Contact forces on a line: energy bounds for AAB, AAC and AABC with masses 4 : 2 : 1

Particles on a continuous line, at zero total momentum, have H = Σpᵢ²/2mᵢ − Σgᵢⱼ δ(xᵢ − xⱼ), with ħ = 1, masses m_A = 4, m_B = 2 and m_C = 1, and couplings g_AA = 1, g_AB = 2, g_AC = 2 and g_BC = 3. Like particles are bosons. Bound the bottom E of the spectrum of AAB, AAC and AABC, and test its stability.

Bounds given as decimals are rounded outwards (lower ones down, upper ones up), and decimal values of ε down. Percentages come from the printed numbers.

Pairs. If the kinetic energy is shared out as Σaᵢⱼpᵢⱼ², with pᵢⱼ conjugate to xᵢ − xⱼ, each attractive pair contributes at least −g²/4a. With μ the reduced mass, the naive a = 1/[2μ(N − 1)], for N particles, drops the pairs' overall motion, and Hall and Post's a = (mᵢ + mⱼ)/(2μΣm) does not. Their optimized version also mixes spectators' momenta into each pᵢⱼ (particles are numbered alphabetically). Percentages are gaps to the best upper bound, relative to its size.
For AAB, the attractive pairs AA and AB get a = (1/8, 3/16) and E ≥ −2 + 2 × (−16/3) = −38/3 (52%), or a = (1/5, 9/40) and E ≥ −5/4 + 2 × (−40/9) = −365/36 (21%). With p₁₂ = (p₁ − p₂)/2 and p₁₃ = (p₁ − p₃)/2 + (1/36)p₂, the shares can be a = (0.13057, 0.26776), rounded down, and E ≥ −9.385 (12%).
For AAC, the attractive pairs AA and AC get a = (1/8, 5/16) and E ≥ −2 + 2 × (−16/5) = −42/5 (46%), or a = (2/9, 25/72) and E ≥ −9/8 + 2 × (−72/25) ≥ −6.885 (20%). With p₁₂ = (p₁ − p₂)/2 and p₁₃ = (p₁ − p₃)/2 + (1/6)p₂, the shares can be a = (0.1600, 0.4050), rounded down, and E ≥ −6.501 (13%).
For AABC, the attractive pairs AA, AB, AC and BC get a = (1/12, 1/8, 5/24, 1/4) and E ≥ −3 + 2 × (−8) + 2 × (−24/5) − 9 = −188/5 (79%), or a = (2/11, 9/44, 25/88, 9/44) and E ≥ −11/8 + 2 × (−44/9) + 2 × (−88/25) − 11 ≥ −29.20 (39%). With p₁₂ = (p₁ − p₂)/2, p₁₃ = (p₁ − p₃)/2 + (1/30)p₂ + (1/45)p₄, p₁₄ = (p₁ − p₄)/2 + (2/11)p₂ + (23/132)p₃ and p₃₄ = (p₃ − p₄)/2 + (21/136)(p₁ + p₂), the shares can be a = (0.1046, 0.2131, 0.2591, 0.3981), rounded down, and E ≥ −25.15 (20%).

Orderings. Cut space into the orderings of the particles, and split each contact's g into shares y and y′ for the two orderings that meet there. In one ordering, give the particles numbers u that step up by y from left to right. Completing the squares |∂ᵢΨ + 2mᵢuᵢΨ|², with Σmu shifted to 0, absorbs those shares and leaves the energy ε = −2[Σmu² − (Σmu)²/Σm], so E ≥ min ε. One choice is y = g/2. Another is Barta's, 2mᵢuᵢ = −∂ᵢ ln ψ for ψ = exp(−Σκᵢⱼ|xᵢ − xⱼ|) with κ = μg, and then ε is ψ's local energy. Mirror images are counted together.
For AAB, κ = 2 (AA) and 8/3 (AB).
ordering | ε for y = g/2 | 2mu from ψ | its ε
AAB | −6 | −14/3, −2/3, 16/3 | −89/9
ABA | −16 | −14/3, 0, 14/3 | −49/9
Halving is limited by ABA, where u = (0, 1, 2) and E ≥ −2[18 − 10²/10] = −16 (92%). Barta's choice is limited by AAB, and gives E ≥ −89/9 (18%).
For AAC, κ = 2 (AA) and 8/5 (AC).
ordering | ε for y = g/2 | 2mu from ψ | its ε
AAC | −34/9 | −18/5, 2/5, 16/5 | −169/25
ACA | −16 | −18/5, 0, 18/5 | −81/25
Halving is limited by ACA, where u = (0, 1, 2) and E ≥ −2[17 − 9²/9] = −16 (178%). Barta's choice is limited by AAC, and gives E ≥ −169/25 (18%).
For AABC, κ = 2 (AA), 8/3 (AB), 8/5 (AC) and 2 (BC).
ordering | ε for y = g/2 | 2mu from ψ | its ε
AABC | −191/11 | −94/15, −34/15, 10/3, 26/5 | −21.85
AACB | −287/11 | −94/15, −34/15, 6/5, 22/3 | −19.72
ABAC | −256/11 | −94/15, −2, 46/15, 26/5 | −20.61
ABCA | −575/11 | −94/15, −2, 2, 94/15 | −12.82
ACAB | −320/11 | −94/15, −2, 14/15, 22/3 | −20.47
BAAC | −111/11 | −22/3, −14/15, 46/15, 26/5 | −28.25
Halving is limited by ABCA, where u = (0, 1, 5/2, 7/2) and E ≥ −2[229/4 − (37/2)²/11] = −575/11 (149%). Barta's choice is limited by BAAC, and gives E ≥ −28.25 (35%).

Best shares. Maximizing min ε, with y + y′ ≥ g at each contact, is a convex problem, whose solution is rounded here. The last column compares its multipliers with the orderings' probabilities in the best one-term trial state, each rounded so that they add up to 1. For AAB:
ordering | y | ε | probability
AAB | 0.5, 1.274 | −8.433 | 0.704 / 0.667
ABA | 0.726, 0.726 | −8.434 | 0.296 / 0.333
So E ≥ −8.434, and with six decimals in y, E ≥ −8.433 (0.93%, 0.05 s).
For AAC:
ordering | y | ε | probability
AAC | 0.5, 1.4 | −5.840 | 0.767 / 0.722
ACA | 0.6, 0.6 | −5.760 | 0.233 / 0.278
So E ≥ −5.840, and with six decimals in y, E ≥ −5.822 (1.3%, 0.01 s).
For AABC:
ordering | y | ε | probability
AABC | 0.5, 1.108, 1.715 | −21.18 | 0.204 / 0.201
AACB | 0.5, 0.923, 1.285 | −21.18 | 0.137 / 0.138
ABAC | 0.544, 0.892, 1.905 | −21.19 | 0.193 / 0.196
ABCA | 0.536, 1.5, 0.095 | −21.17 | 0.109 / 0.137
ACAB | 0.147, 1.077, 1.464 | −21.20 | 0.132 / 0.135
BAAC | 1.456, 0.5, 1.853 | −21.18 | 0.225 / 0.193
So E ≥ −21.20, and with six decimals in y, E ≥ −21.18 (0.86%, 0.03 s).

Upper bounds. The state exp(−Σ c × gap between neighbours) is continuous if each rate c depends only on the two groups that the gap separates, and an ordering then has weight Π1/c, as does its mirror image.
For AAB, ψ has c = 14/3 (A|AB) and 16/3 (B|AA), and the weighted mean of its ε gives E ≤ −91/11. Rates (5, 5) give −8.333, and a sum of six such terms gives −8.355 (0.2 s).
For AAC, ψ has c = 18/5 (A|AC) and 16/5 (C|AA), and the weighted mean of its ε gives E ≤ −369/65. Rates (3.9, 3) give −5.730, and a sum of six such terms gives −5.749 (0.2 s).
For AABC, ψ has c = 94/15 (A|ABC), 22/3 (B|AAC), 26/5 (C|AAB), 128/15 (AA|BC) and 124/15 (AB|AC), and the weighted mean of its unrounded ε gives E ≤ −20.71. Rates (7, 7.1, 4.9, 8.5, 8.7) give −20.92, and a sum of six such terms gives −21.00 (0.9 s).

Result. The same method bounds the fragments, whose energies are the break-up thresholds. For AAB, −8.433 ≤ E ≤ −8.355. The thresholds obey E(AB) ≥ −8/3 and E(AA) ≥ −1, so AAB is stable by at least 5.6. For AAC, −5.822 ≤ E ≤ −5.749. The thresholds obey E(AC) ≥ −8/5 and E(AA) ≥ −1, so AAC is stable by at least 4.1. For AABC, −21.18 ≤ E ≤ −21.00. The thresholds obey E(ABC) ≥ −9.75, E(AAB) ≥ −8.44, E(AAC) ≥ −5.83 and E(AC) + E(AB) ≥ −4.27, and the rest are no lower than the last, so AABC is stable by at least 11.